Proving Temple's hypothesis for ¹Σ⁺, ³Σ⁺ and ³Π in BeH₃⁵⁺ (line, R = 0.8 bohr)

Two electrons move in the continuum around fixed nuclei: Be, H(1), H(2) and H(3) lie on a line in that order, with spacing R, where R = 0.8. In atomic units Ĥ = h₁ + h₂ + 1/r₁₂, with h = −∇²/2 − 4/r_Be − 1/r_H(1) − 1/r_H(2) − 1/r_H(3). Energies omit the nuclear repulsion, 2·1/0.8 + 4/0.8 + 1/1.6 + 4/1.6 + 4/2.4 ≈ 12.292. The point group is C∞v, of whose rotations about the z axis only multiples of 45° are used to sort the states. In each of the sectors ¹Σ⁺ (totally symmetric), ³Σ⁺ and ³Π (transforming like x), the levels are E₀ ≤ E₁ ≤ …, with each multiplet counted once. How much repulsion must a bound on E₁ keep for Temple's inequality to bound E₀?

Bounds are rounded outwards (lower ones and ρ down, upper ones up). Gaps and widths come from the printed numbers, and the gaps are rounded up.

For a normalized ψ of K symmetrized correlated Gaussians, λ = ⟨Ĥ⟩ is an upper bound and r = (Ĥ − λ)ψ is the residual. If λ < ρ ≤ E₁, then (Ĥ − E₀)(Ĥ − ρ) ≥ 0, which gives Temple's E₀ ≥ λ − ‖r‖²/(ρ − λ). Even with half its kinetic energy, h is certified to stay above −20. So with T the electrons' kinetic energy and any s > 0, Ĥ + c ≥ (T + s)/2 for c = 40 + s/2. Dividing the product by Ĥ + c discounts the residual's short wavelengths, and gives the weighted bound E₀ ≥ λ − μ(ρ + c)/(ρ − λ) for a certified μ ≥ 2⟨r|(T + s)⁻¹|r⟩. Both norms are rounded up far enough to cover the rounding of λ.

The states of h below −1.27 are counted by the eigenvalues above 1 of its Birman–Schwinger kernel. Expanding that in 2024 Sturmians, with a bound on the rest, shows that eigenvalue number 28 is at most 0.976, so there are only 27: 9×σ + 5×π + 3×δ + φ. Gaussian orbitals |i⟩ approximate those, and 2×π + 4×σ more, marked °, allow for correlation. Bounds on their residuals prove h ≥ Σ eᵢ|i⟩⟨i| − 1.27(1 − P), where P projects on all 35. These are the main ones used below, with their radius about the centre of charge, their mean inverse distance from each kind of centre (which shows where they sit) and their e:

orbital | √⟨r²⟩ | ⟨1/r_Be⟩ | ⟨1/r_H(1)⟩ | ⟨1/r_H(2)⟩ | ⟨1/r_H(3)⟩ | e
1σ | 0.779 | 3.97 | 1.32 | 0.64 | 0.42 | −10.332
2σ | 0.931 | 1.09 | 1.74 | 1.42 | 0.77 | −5.322
1π | 1.24 | 1.10 | 0.97 | 0.66 | 0.45 | −3.893
3σ | 1.54 | 0.83 | 1.02 | 1.12 | 1.14 | −3.633
4σ | 1.7 | 1.06 | 0.68 | 0.58 | 0.51 | −3.371
2π | 1.8 | 0.65 | 0.69 | 0.73 | 0.61 | −2.576
5σ | 2.1 | 0.61 | 0.71 | 0.71 | 0.51 | −2.448
3π | 2.6 | 0.55 | 0.53 | 0.42 | 0.33 | −1.997
6σ | 2.4 | 0.59 | 0.66 | 0.69 | 0.79 | −1.945
4π | 2.6 | 0.47 | 0.46 | 0.49 | 0.52 | −1.631
5π | 3.4 | 0.39 | 0.40 | 0.41 | 0.36 | −1.457
10σ° | 1.8 | 1.63 | 1.45 | 0.91 | 0.55 | −0.862
11σ° | 1.6 | 2.00 | 1.55 | 0.93 | 0.76 | −0.537
7π° | 1.7 | 1.76 | 1.00 | 0.64 | 0.44 | −0.255

Without repulsion a configuration has its bare energy, the sum of its e. A state with an electron outside P is only known to lie above −10.332 − 1.27 = −11.602, a ceiling on every bound from these orbitals. Bazley's projection restores part of the repulsion: by Cauchy–Schwarz, 1/r₁₂ is at least the operator that is (Q r₁₂ Q)⁻¹ on a set Q of configurations and 0 elsewhere, so that replacement lowers every level. A bound is set either by an eigenvalue of the matrix inside Q or by something left outside. Q starts from the lowest two configurations. Each later step adds the lowest one outside if that holds the bound down, and otherwise the one that gains most at that step. The first few give a certificate: with their bare energies D on a diagonal and a rounded matrix M ≥ Q r₁₂ Q, completing squares in D + M⁻¹ − x leaves as many negative ones as there are eigenvalues below x. That is done with the exact M⁻¹ and shown rounded, without terms under 0.0005, and rounding M and x can leave it a little below the table's row for the same configurations. The conclusions use each table's last row, and not these short certificates. Each table also shows how far below λ the two bounds on E₀ fall with that ρ, rounded up.

¹Σ⁺ has 13·14/2 (σ⊗σ) + 7·8/2 (π⊗π) + 3·4/2 (δ⊗δ) + 1·2/2 (φ⊗φ) = 126 configurations. With K = 256 (50 s), λ = −18.33258636, ‖r‖² = 0.980, s = 10, c = 45 and μ = 9.39×10⁻⁷.

added to Q | its bare energy | ρ set by | ρ | ρ − λ | Temple gap | weighted gap
nothing |  | 1σ 2σ | −15.654 | 2.67858636 | 0.366 | 0.00001029
(1σ)² | −10.332 − 10.332 = −20.664 | 1σ 2σ | −15.654 | 2.67858636 | 0.366 | 0.00001029
1σ 2σ | −10.332 − 5.322 = −15.654 | Q's matrix | −14.823 | 3.50958636 | 0.280 | 0.00000808
1σ 3σ | −10.332 − 3.633 = −13.965 | Q's matrix | −14.779 | 3.55358636 | 0.276 | 0.00000799
1σ 6σ | −10.332 − 1.945 = −12.277 | Q's matrix | −14.768 | 3.56458636 | 0.275 | 0.00000797
1σ 10σ° | −10.332 − 0.862 = −11.194 | Q's matrix | −14.749 | 3.58358636 | 0.274 | 0.00000793
1σ 11σ° | −10.332 − 0.537 = −10.869 | Q's matrix | −14.743 | 3.58958636 | 0.274 | 0.00000792
all 126 |  | Q's matrix | −14.694 | 3.63858636 | 0.270 | 0.00000783

Dropping the repulsion already gives ρ > λ. For the first three, with x = −14.78:

rows of M | rows of M⁻¹, to four decimals | diagonal of D + M⁻¹ − x
0.552  −0.112  0.009 | 1.8474  0.1792  0.0346 | −4.0366
−0.112  1.237  −0.427 | 0.1792  0.9010  0.2212 | 0.0270
0.009  −0.427  1.732 | 0.0346  0.2212  0.6317 | 1.4467

The quadratic form is about −4.037(v₁ − 0.044v₂ − 0.009v₃)² + 1.447(v₃ + 0.154v₂)² + 0.0007v₂². Outside Q nothing is below 1σ 4σ at −13.703, so E₁ ≥ −14.78, against the table's −14.779.

³Σ⁺ has 13·12/2 (σ⊗σ) + 7·6/2 (π⊗π) + 3·2/2 (δ⊗δ) = 102 configurations. With K = 256 (51 s), λ = −14.797168, ‖r‖² = 0.991, s = 10, c = 45 and μ = 9.47×10⁻⁶.

added to Q | its bare energy | ρ set by | ρ | ρ − λ | Temple gap | weighted gap
nothing |  | 1σ 3σ | −13.965 | 0.832168 | 1.20 | 0.000354
1σ 2σ | −10.332 − 5.322 = −15.654 | 1σ 3σ | −13.965 | 0.832168 | 1.20 | 0.000354
1σ 3σ | −10.332 − 3.633 = −13.965 | 1σ 4σ | −13.703 | 1.094168 | 0.906 | 0.000271
1σ 4σ | −10.332 − 3.371 = −13.703 | Q's matrix | −13.356 | 1.441168 | 0.688 | 0.000208
1σ 6σ | −10.332 − 1.945 = −12.277 | Q's matrix | −13.328 | 1.469168 | 0.675 | 0.000205
1σ 10σ° | −10.332 − 0.862 = −11.194 | Q's matrix | −13.307 | 1.490168 | 0.666 | 0.000202
1σ 5σ | −10.332 − 2.448 = −12.780 | Q's matrix | −13.303 | 1.494168 | 0.664 | 0.000201
all 102 |  | Q's matrix | −13.275 | 1.522168 | 0.652 | 0.000198

Dropping the repulsion already gives ρ > λ. For the first three, with x = −13.356:

rows of M | rows of M⁻¹, to four decimals | diagonal of D + M⁻¹ − x
1.310  −0.374  0.094 | 0.8132  0.1679  −0.0264 | −1.4848
−0.374  1.777  −0.221 | 0.1679  0.6080  0.0797 | −0.0010
0.094  −0.221  1.488 | −0.0264  0.0797  0.6855 | 0.3385

The quadratic form is about −1.485(v₁ − 0.113v₂ + 0.018v₃)² + 0.339(v₃ + 0.226v₂)² + 0.0006v₂². Outside Q nothing is below 1σ 5σ at −12.780, so E₁ ≥ −13.356.

³Π has 13·7 (σ⊗π) + 7·3 (π⊗δ) + 3·1 (δ⊗φ) = 115 configurations. With K = 256 (92 s), λ = −13.298378, ‖r‖² = 1.36, s = 10, c = 45 and μ = 2.08×10⁻⁵. This ψ also reaches ³Φ, which Bazley's bound puts above −11.602.

added to Q | its bare energy | ρ set by | ρ | ρ − λ | Temple gap | weighted gap
nothing |  | 1σ 2π | −12.908 | 0.390378 | 3.49 | 0.001710
1σ 1π | −10.332 − 3.893 = −14.225 | 1σ 2π | −12.908 | 0.390378 | 3.49 | 0.001710
1σ 2π | −10.332 − 2.576 = −12.908 | Q's matrix | −12.373 | 0.925378 | 1.47 | 0.000734
1σ 7π° | −10.332 − 0.255 = −10.587 | Q's matrix | −12.362 | 0.936378 | 1.46 | 0.000725
1σ 5π | −10.332 − 1.457 = −11.789 | Q's matrix | −12.346 | 0.952378 | 1.43 | 0.000714
1σ 4π | −10.332 − 1.631 = −11.963 | Q's matrix | −12.333 | 0.965378 | 1.41 | 0.000704
1π 4σ | −3.893 − 3.371 = −7.264 | Q's matrix | −12.333 | 0.965378 | 1.41 | 0.000704
all 115 |  | Q's matrix | −12.323 | 0.975378 | 1.40 | 0.000697

Dropping the repulsion already gives ρ > λ. For the first three, with x = −12.363:

rows of M | rows of M⁻¹, to four decimals | diagonal of D + M⁻¹ − x
1.217  −0.234  −0.083 | 0.8478  0.1104  0.0713 | −1.0142
−0.234  1.948  −0.233 | 0.1104  0.5386  0.1000 | −0.0064
−0.083  −0.233  1.347 | 0.0713  0.1000  0.7641 | 2.5401

The quadratic form is about 2.540(v₃ + 0.028v₁ + 0.039v₂)² − 1.016(v₁ − 0.106v₂)² + 0.0010v₂². Outside Q nothing is below 1σ 3π at −12.329, so E₁ ≥ −12.363, against the table's −12.362.

Below, E₀ is enclosed by λ and the smallest gap. Separate Ritz calculations bound E₁ from above. The width of E₀'s enclosure is given relative to the ionization energy (the ion's ground energy, from a separate trial function, less this level's upper bound: −10.329 + 18.332 = 8.003 for ¹Σ⁺, −10.329 + 14.797 = 4.468 for ³Σ⁺, −10.329 + 13.298 = 2.969 for ³Π).

sector | leading configurations of E₀ → E₁ (uncertified) | E₀ | width | E₁ | E₁ − E₀
¹Σ⁺ | (1σ)² (98%) → 1σ 2σ (93%) | [−18.33259419, −18.33258636] | 0.000098% | [−14.694, −14.646] | [3.638, 3.687]
³Σ⁺ | 1σ 2σ (97%) → 1σ 3σ (89%) | [−14.797366, −14.797168] | 0.0044% | [−13.275, −13.251] | [1.522, 1.547]
³Π | 1σ 1π (96%) → 1σ 2π (94%) | [−13.299075, −13.298378] | 0.023% | [−12.323, −12.302] | [0.975, 0.998]

The lowest triplet is ³Σ⁺, as the same methods give ³Π ≥ −13.299075, ³Δ ≥ −12.000 and at least −11.602 in every other sector.